Two electrons in BeH₃⁵⁺, with neighbouring nuclei 1.1 bohr apart

Nuclei of charges 4, 1, 1 and 1 are fixed with the last three 1.1 bohr from the first, along perpendicular axes. In atomic units and in the continuum, an electron has h = −∇²/2 − Σ Zₖ/rₖ. Bound the lowest level E of H = h₁ + h₂ + 1/r₁₂.

Final and intermediate bounds are rounded outwards (lower ones down, upper ones up). Gaps come from the printed bounds.

1. The united atom. Sharing the kinetic energy and the repulsion as 4/7, 1/7, 1/7, 1/7 makes H an average of ions of charge 7. Their bare ground state has ⟨r₁₂⟩ = 5/16, so Bazley's projection gives E ≥ −49 + min(16/5, 147/8) = −45.8.

2. The two lowest levels e₁ and e₂ of h. With K = (κ² − ∇²)/2, each 1/rₖ is K/κ on e^(−κrₖ) and at most K/(2κ) on its K-orthogonal complement (Coulomb Sturmians). In K's inner product their normalized overlap is S = (1 + κd)e^(−κd) at distance d. So h's nth level is at least −κ²/2 if Σ Zₖ + λₙ ≤ 2κ, where λₙ is the nth largest eigenvalue of SₖₗZₗ.
At κ = 5.51, S is at most 0.0165 (d = 1.1) and 0.0019 (d = 1.1√2), and λ₁ is at most the largest row sum with the weights 1, 0.022, 0.022, 0.022:
nucleus 1: 4 + 0.066·0.0165 ≤ 4.002
nuclei 2, 3 and 4: 1 + (4·0.0165 + 0.044·0.0019)/0.022 ≤ 4.004
As 7 + 4.004 ≤ 2·5.51, e₁ ≥ −5.51²/2 ≥ −15.19.
At κ = 4.02, S, rounded up by less than 0.001, is 0.066 and 0.014, and by interlacing λ₂ is at most the largest absolute row sum after removing nucleus 1:
nuclei 2, 3 and 4: 1 + 2·0.014 = 1.028
As 7 + 1.028 ≤ 2·4.02, e₂ ≥ −8.09. Without repulsion, E ≥ −2·15.19 = −30.38.

3. Projecting on the unknown orbital. With Δ = e₂ − e₁, the dipole sum rule limits each coordinate's variance in h's ground state to 1/(2Δ), so ⟨r₁₂⟩ ≤ √(3/Δ) for two electrons in it. Bazley's bound 2e₁ + min(√(Δ/3), Δ) rises with both levels, so their lower bounds may stand in.
E ≥ −2·15.19 + min(√(7.1/3), 7.1) ≥ −28.85.

4. A trial state. Put both electrons in e^(−s) at nucleus 1, with s = 3.7r. Its kinetic energy is (1/2)·3.7², its self-repulsion is (5/8)·3.7, and its potential is 3.7·v(s), with v = 1/s − (1/s + 1)e^(−2s).
Charge 4 at the centre: v = 1.
Charge 3 at distance 1.1: s = 4.07 and v ≥ 0.24533.
So E ≤ 3.7² − 7.4·(4 + 3·0.24533) + (5/8)·3.7 ≤ −19.04.

Result: −28.85 ≤ E ≤ −19.04. Relative to the trial state's total binding, 19.04, the gaps are 141% (united atom), 59.6% (no repulsion) and 51.5% (sum rule). A Gaussian basis gives e₁ ≈ −10.74 and e₂ ≈ −4.96 (uncertified), with which step 3 would give −20.09.

Second case. Nuclei of charges 4, 1, 1 and 1 are fixed with the last three 1.4 bohr from the first, along perpendicular axes.

1. The united atom. As in the last case.

2. The two lowest levels e₁ and e₂ of h.
At κ = 5.51, S is at most 0.0039 (d = 1.4) and 0.0003 (d = 1.4√2), and λ₁ is at most the largest row sum with the weights 1, 0.01, 0.01, 0.01:
nucleus 1: 4 + 0.03·0.0039 ≤ 4.001
nuclei 2, 3 and 4: 1 + (4·0.0039 + 0.02·0.0003)/0.01 ≤ 2.561
As 7 + 4.001 ≤ 2·5.51, e₁ ≥ −5.51²/2 ≥ −15.19.
At κ = 4.01, S, rounded up by less than 0.001, is 0.025 and 0.004, and by interlacing λ₂ is at most the largest absolute row sum after removing nucleus 1:
nuclei 2, 3 and 4: 1 + 2·0.004 = 1.008
As 7 + 1.008 ≤ 2·4.01, e₂ ≥ −8.05. Without repulsion, E ≥ −2·15.19 = −30.38.

3. Projecting on the unknown orbital.
E ≥ −2·15.19 + min(√(7.14/3), 7.14) ≥ −28.84.

4. A trial state. Put both electrons in e^(−s) at nucleus 1, with s = 3.7r. Its kinetic energy is (1/2)·3.7², its self-repulsion is (5/8)·3.7, and its potential is 3.7·v(s), with v = 1/s − (1/s + 1)e^(−2s).
Charge 4 at the centre: v = 1.
Charge 3 at distance 1.4: s = 5.18 and v ≥ 0.19301.
So E ≤ 3.7² − 7.4·(4 + 3·0.19301) + (5/8)·3.7 ≤ −17.88.

Result: −28.84 ≤ E ≤ −17.88. Relative to the trial state's total binding, 17.88, the gaps are 156% (united atom), 69.9% (no repulsion) and 61.3% (sum rule). A Gaussian basis gives e₁ ≈ −10.15 and e₂ ≈ −4.52 (uncertified), with which step 3 would give −18.93.

Third case. Nuclei of charges 4, 1, 1 and 1 are fixed with the last three 2 bohr from the first, along perpendicular axes.

1. The united atom. As in the last case.

2. The two lowest levels e₁ and e₂ of h.
At κ = 5.51, S is at most 0.0002 (d = 2) and 0.0001 (d = 2√2), and λ₁ is at most the largest row sum with the weights 1, 0.01, 0.01, 0.01:
nucleus 1: 4 + 0.03·0.0002 ≤ 4.001
nuclei 2, 3 and 4: 1 + (4·0.0002 + 0.02·0.0001)/0.01 ≤ 1.081
As 7 + 4.001 ≤ 2·5.51, e₁ ≥ −5.51²/2 ≥ −15.19.
At κ = 4.01, S, rounded up by less than 0.001, is 0.003 and 0.001, and by interlacing λ₂ is at most the largest absolute row sum after removing nucleus 1:
nuclei 2, 3 and 4: 1 + 2·0.001 = 1.002
As 7 + 1.002 ≤ 2·4.01, e₂ ≥ −8.05. Without repulsion, E ≥ −2·15.19 = −30.38.

3. Projecting on the unknown orbital. As in the last case.

4. A trial state. Put both electrons in e^(−s) at nucleus 1, with s = 3.7r. Its kinetic energy is (1/2)·3.7², its self-repulsion is (5/8)·3.7, and its potential is 3.7·v(s), with v = 1/s − (1/s + 1)e^(−2s).
Charge 4 at the centre: v = 1.
Charge 3 at distance 2: s = 7.4 and v ≥ 0.13513.
So E ≤ 3.7² − 7.4·(4 + 3·0.13513) + (5/8)·3.7 ≤ −16.59.

Result: −28.84 ≤ E ≤ −16.59. Relative to the trial state's total binding, 16.59, the gaps are 176% (united atom), 83.1% (no repulsion) and 73.8% (sum rule). A Gaussian basis gives e₁ ≈ −9.50 and e₂ ≈ −3.82 (uncertified), with which step 3 would give −17.62.